A particle in a convex heptagon

The vertices are A(0, 0), B(7, 0), C(8, 1), D(8, 6), E(4, 6), F(1, 5) and G(0, 4). Bound the lowest eigenvalue λ of the continuum −∇² with hard walls.

Bounds are rounded outwards (lower ones down, upper ones up), and mean energies are rounded up. Gaps and errors come from the printed bounds.

Each side has a linear function d that vanishes on it, and a point's distance from it is d/|∇d|.

side | function | length | value at (4, 3) | length/distance
AB | d₁ = y | 7 | 3 | 7/3
BC | d₂ = y + 7 − x | √2 | 6 | 1/3
CD | d₃ = 8 − x | 5 | 4 | 5/4
DE | d₄ = 6 − y | 4 | 3 | 4/3
EF | d₅ = x + 14 − 3y | √10 | 9 | 10/9
FG | d₆ = x + 4 − y | √2 | 5 | 2/5
GA | d₇ = x | 4 | 4 | 1

The area is S = 44.5, the perimeter P = 25.9907, and the last column adds up to Q = 7.7611. As d₁ + d₄ = 6, the inradius is R ≤ 6/(1 + 1) ≤ 3.000. With j = 2.4048255… the first zero of J₀, the classical inequalities for convex regions give:

name | inequality | bound
Hersch | λ ≥ (π/2R)² | 0.2741
Makai | λ ≥ (πP/4S)² | 0.2104
Faber–Krahn | λ ≥ πj²/S | 0.4082
Pólya–Szegő | λ ≤ j²Q/2S | 0.5044
Pólya | λ ≤ (πP/2S)² | 0.8417

Next, |∇ψ|² = (∂yψ)² + (∂xψ)². The longest chords in these directions are 6×(0, 1) (between E and (4, 0)) and 8×(1, 0) (between G and (8, 4)). On a chord t×v, the squared derivative along v costs at least π²/t², so λ ≥ π²(1/36 + 1/64) ≥ 0.4283.

Barta's bound is the infimum of −∇²φ/φ for a positive φ. With φ = d₁ d₃ d₄^0.7 d₅^0.3 d₆^0.1 d₇^0.9 that ratio is

0.21/d₄² + 2.1/d₅² + 0.18/d₆² + 0.09/d₇² + 1.4/(d₁d₄) + 1.8/(d₁d₅) + 0.2/(d₁d₆) + 0.6/(d₃d₅) + 0.2/(d₃d₆) + 1.8/(d₃d₇) − 1.26/(d₄d₅) − 0.14/(d₄d₆) − 0.24/(d₅d₆) − 0.54/(d₅d₇) − 0.18/(d₆d₇).

Exact Bernstein coefficients on 7 triangles show it to be at least 0.35. At (4, 3.1), where d = (3.1, 6.1, 4, 2.9, 8.7, 4.9, 4), it is 0.3513. This bound is below Faber–Krahn's.

Crouzeix–Raviart elements prove λ₂ ≥ 0.928, so Temple's bound is mean − variance/(0.928 − mean). The trial states are d₁d₂d₃d₄d₅d₆d₇ times a polynomial. The mean energy and variance below belong to the polynomial that is best for Temple, and Rayleigh's upper bound has its own.

degree | terms | mean | variance | Temple | Rayleigh | gap/Rayleigh | time
0 | 1 | 0.5614 | 0.16097 | 0.1223 | 0.5614 | 78% | 7 ms
1 | 3 | 0.5238 | 0.12367 | 0.2178 | 0.5135 | 58% | 9 ms
2 | 6 | 0.5067 | 0.10406 | 0.2597 | 0.4797 | 46% | 10 ms
4 | 15 | 0.5014 | 0.09128 | 0.2874 | 0.4629 | 38% | 20 ms
6 | 28 | 0.4955 | 0.07942 | 0.3118 | 0.4575 | 32% | 30 ms
8 | 45 | 0.4906 | 0.06872 | 0.3334 | 0.4557 | 27% | 50 ms

Lehmann–Goerisch with 776 quintic finite-element functions gives 0.4542620 ≤ λ ≤ 0.4542626. Measured from the latter, Temple's error at degree 8 is about 84 times Rayleigh's. At E, with 161.6°, ψ grows as r^1.11, but these polynomials as r².